Temple's inequality by Wick ordering in two dimensions

(a) A particle in two dimensions has H = −∇² + V with V = 2x⁴ − x²y/4 + x² + y² (ħ²/2m = 1). E₀ is its lowest energy. Enclose E₀ from the mean and variance of H in a Gaussian.
(b) As in (a), with V = 2x⁴ − x²y/4 + x² + 4y².

Bounds are rounded outwards (lower ones down, upper ones up), and energy variances are rounded up. Gaps and percentages come from the rounded numbers as printed.

(a) The ground state is unchanged by every reversal of coordinates that keeps V; let E₁ be the next such level. With V₀ = 9x²/4 + 121y²/144,
  V − V₀ = 2(x² − y/16 − 5/16)² + (175/1152)(y − 9/35)² − 23/112
V₀'s first such excited state is the one that grows as y times its Gaussian, at 3/2 + 11/12 + 11/6 = 17/4, so E₁ ≥ 17/4 − 23/112 > 4 = ρ. If E₁ ≥ ρ, then (H − E₀)(H − ρ) ≥ 0, so a state of mean energy η < ρ and variance σ² gives Temple's bounds η − σ²/(ρ − η) ≤ E₀ ≤ η.

If a Gaussian φ² gives x the variance α, the Wick powers :x²: = x² − α, :x³: = x³ − 3αx and :x⁴: = x⁴ − 6αx² + 3α² are orthogonal, with ⟨(:xⁿ:)²⟩ = n!αⁿ. Mixed powers are their products. In them, the constant term of Hφ/φ is η and the rest gives σ².

Take φ = e^(−x² − y²/2), with variances (1/4, 1/2). Then
  Hφ/φ = 2x⁴ − x²y/4 − 3x² + 3
    = 2:x⁴: − (1/4):x²y: − (1/16):y: + 21/8
  σ² = 2²(3/32) + (1/4)²(1/16) + (1/16)²(1/2) ≤ 0.381
with 98% of that from :x⁴:. So η = 21/8 and E₀ ≥ 21/8 − 0.381/(4 − 21/8) = 25827/11000 > 2.347.

So 2.347 ≤ E₀ ≤ 2.625, a gap of 11% of the zero-point energy. Numerically (uncertified) E₀ ≈ 2.6062. On the same scale the lower bound misses it by 9.9%, and the upper by 0.72%.

(b) With V₀ = 9x²/4 + 121y²/36,
  V − V₀ = 2(x² − y/16 − 5/16)² + (727/1152)(y − 45/727)² − 575/2908
V₀'s first such excited state is the one that grows as y times its Gaussian, at 3/2 + 11/6 + 11/3 = 7, so E₁ ≥ 7 − 575/2908 > 34/5 = ρ.

Take φ = e^(−x² − y²), with variances (1/4, 1/4). Then
  Hφ/φ = 2x⁴ − x²y/4 − 3x² + 4
    = 2:x⁴: − (1/4):x²y: − (1/16):y: + 29/8
  σ² = 2²(3/32) + (1/4)²(1/32) + (1/16)²(1/4) ≤ 0.378
with 99.2% of that from :x⁴:. So η = 29/8 and E₀ ≥ 29/8 − 0.378/(34/5 − 29/8) = 89051/25400 > 3.505.

So 3.505 ≤ E₀ ≤ 3.625, a gap of 3.3% of the zero-point energy. Numerically (uncertified) E₀ ≈ 3.6071. On the same scale the lower bound misses it by 2.8%, and the upper by 0.50%.